18 strictly correlated electrons in a dome-shaped cloud with a Gaussian core

In continuous three-dimensional space, 18 electrons have a density ρ that is the sum of a part ∝ exp(−r²), holding 0.5, and a part ∝ √(1 − r²/16) for r < 4, holding 17.5. Pairs at distance d repel with w = 1/d. V is the least mean repulsion of any plan, a joint distribution of the 18 positions with density ρ.

Bounds on V are rounded outwards (lower ones down, upper ones up), and percentages come from the printed numbers unless stated otherwise.

A first bound uses only ∫r²ρ = 0.5·1.5 + 17.5·8 = 140.75. As Σ_{i<j} d² = 18Σ|r_i|² − |Σr_i|², the mean d² of the 153 pairs is at most (2/17)·140.75 ≈ 16.6, and since w is falling and convex in d², V is at least 153 times w at that d²: V ≥ 37.5.

Upper bounds. The mean number N(r) within r is 1, 2, … at r = 1.17, 1.53, 1.80, 2.02, 2.21, 2.37, 2.52, 2.66, 2.80, 2.92, 3.04, 3.16, 3.28, 3.40, 3.51, 3.64, 3.78. Cut ρ into 1800 thin shells of equal weight, deal them into 100 equally likely configurations, optimize each one's angles and rotate it at random. Placing electrons at N(r) = t, 1 + t, 2 + t, … for 0 < t < 1 gives V ≤ 43.815, the zigzag t, 2 − t, 2 + t, 4 − t, 4 + t, … gives 43.783, and annealing the deal gives 43.772 (9 s).

Lower bounds. Suppose w ≥ g = u(r) + u(r′) + Σ_{l≤L} K_l(r, r′) P_l(cos θ) at all radii and mutual angles θ, where each kernel K_l is positive semidefinite. Summed over all pairs and self-pairs, its term is a sum of squared multipole moments, which average at least those of ρ (zero for l > 0). So V ≥ 17∫ρu + ½∬ρρK₀ − ½Σ∫ρK_l(r, r). A semidefinite program finds g in 20 radial splines, and interval arithmetic checks it everywhere, lowering it slightly where needed. Gaps to the best plan are relative to its repulsion:
L | unknowns | V ≥ | gap | time | g at r = r′ = 2.8
0 | 210 | 30.237 | 31% | 4 s | 0.179
1 | 420 | 40.097 | 8.4% | 4 s | 0.252 + 0.110 cos θ
2 | 630 | 42.333 | 3.3% | 4 s | 0.275 + 0.148 cos θ + 0.051 P₂
3 | 840 | 43.399 | 0.85% | 4 s | 0.292 + 0.181 cos θ + 0.091 P₂ + 0.035 P₃
4 | 1050 | 43.660 | 0.26% | 6 s | 0.300 + 0.197 cos θ + 0.112 P₂ + 0.052 P₃ + 0.016 P₄
6 | 1470 | 43.726 | 0.11% | 8 s | 0.305 + 0.207 cos θ + 0.126 P₂ + 0.066 P₃ + 0.027 P₄ + 0.007 P₅
8 | 1890 | no gain | 0.11% | 13 s | 0.305 + 0.207 cos θ + 0.126 P₂ + 0.065 P₃ + 0.026 P₄ + 0.007 P₅
Terms of g under 0.0005 in size are left out.

So 43.726 ≤ V ≤ 43.772. What follows is uncertified. In the best plan, multipole fluctuations account for 6% of the unrounded gap (l = 2), 4% (l = 3), 7% (l = 4) and 4% (l = 5). The rest is any other l, w − g on the plan's pairs, and discretization.

The bound's derivative approximates the Kantorovich potential v = δV/δρ; a trap −v would balance the repulsion. The last three columns are averages over the best plan, for an electron at r and for the count within r:
r | N(r) | ρ | v − v(3.9) | r² × outward force | distance to nearest neighbour | count's variance
0.64 | 0.20 | 0.17 | 2.69 | 0.15 | 2.1 | 0.2
0.96 | 0.60 | 0.14 | 2.55 | 0.48 | 2.1 | 0.2
1.7 | 2.59 | 0.11 | 2.05 | 2.37 | 2.2 | 0.6
2.1 | 4.41 | 0.095 | 1.70 | 4.12 | 2.1 | 0.6
2.4 | 6.17 | 0.089 | 1.41 | 5.67 | 2.3 | 1.3
2.7 | 8.26 | 0.082 | 1.11 | 7.28 | 2.2 | 1.3
2.9 | 9.82 | 0.076 | 0.915 | 8.28 | 2.4 | 1.8
3.1 | 11.48 | 0.070 | 0.721 | 9.24 | 2.4 | 1.2
3.4 | 14.04 | 0.058 | 0.439 | 10.52 | 2.5 | 1.0
3.6 | 15.68 | 0.048 | 0.260 | 11.32 | 2.5 | 0.7
3.8 | 17.12 | 0.035 | 0.0852 | 12.04 | 2.6 | 0.7
3.9 | 17.68 | 0.025 | 0 | 12.36 | 2.5 | 0.4

How closely the rounded series for g follow w at r = r′ = 2.8 (rounded and not yet lowered, they can slightly exceed it):
θ | w | L = 1 | L = 2 | L = 4 | L = 8
15° | 1.368 | 0.358 | 0.464 | 0.644 | 0.692
30° | 0.690 | 0.347 | 0.435 | 0.558 | 0.583
45° | 0.467 | 0.330 | 0.392 | 0.452 | 0.458
60° | 0.357 | 0.307 | 0.343 | 0.357 | 0.357
75° | 0.293 | 0.280 | 0.293 | 0.291 | 0.292
90° | 0.253 | 0.252 | 0.250 | 0.250 | 0.252
105° | 0.225 | 0.224 | 0.216 | 0.224 | 0.225
120° | 0.206 | 0.197 | 0.195 | 0.206 | 0.206
150° | 0.185 | 0.157 | 0.179 | 0.183 | 0.186
180° | 0.179 | 0.142 | 0.178 | 0.179 | 0.178

Each program's dual is a relaxed pair distribution. In any plan 18 + 2⟨Σ_{i<j} P_l(cos θ)⟩ is a mean square, but these distributions need to keep it nonnegative only for l ≤ L:
l | L = 1 | L = 2 | L = 4 | L = 8 | plan
1 | 0.3 | 0.1 | 0.04 | 0.03 | 0.02
2 | −131 | 1.2 | 0.5 | 0.4 | 0.6
3 | 44 | −127 | 3 | 3 | 3
4 | 124 | 125 | 1.0 | 2.0 | 1.8
5 | −12 | 10 | −45 | 0.8 | 1.3
6 | −63 | 96 | 106 | 21 | 28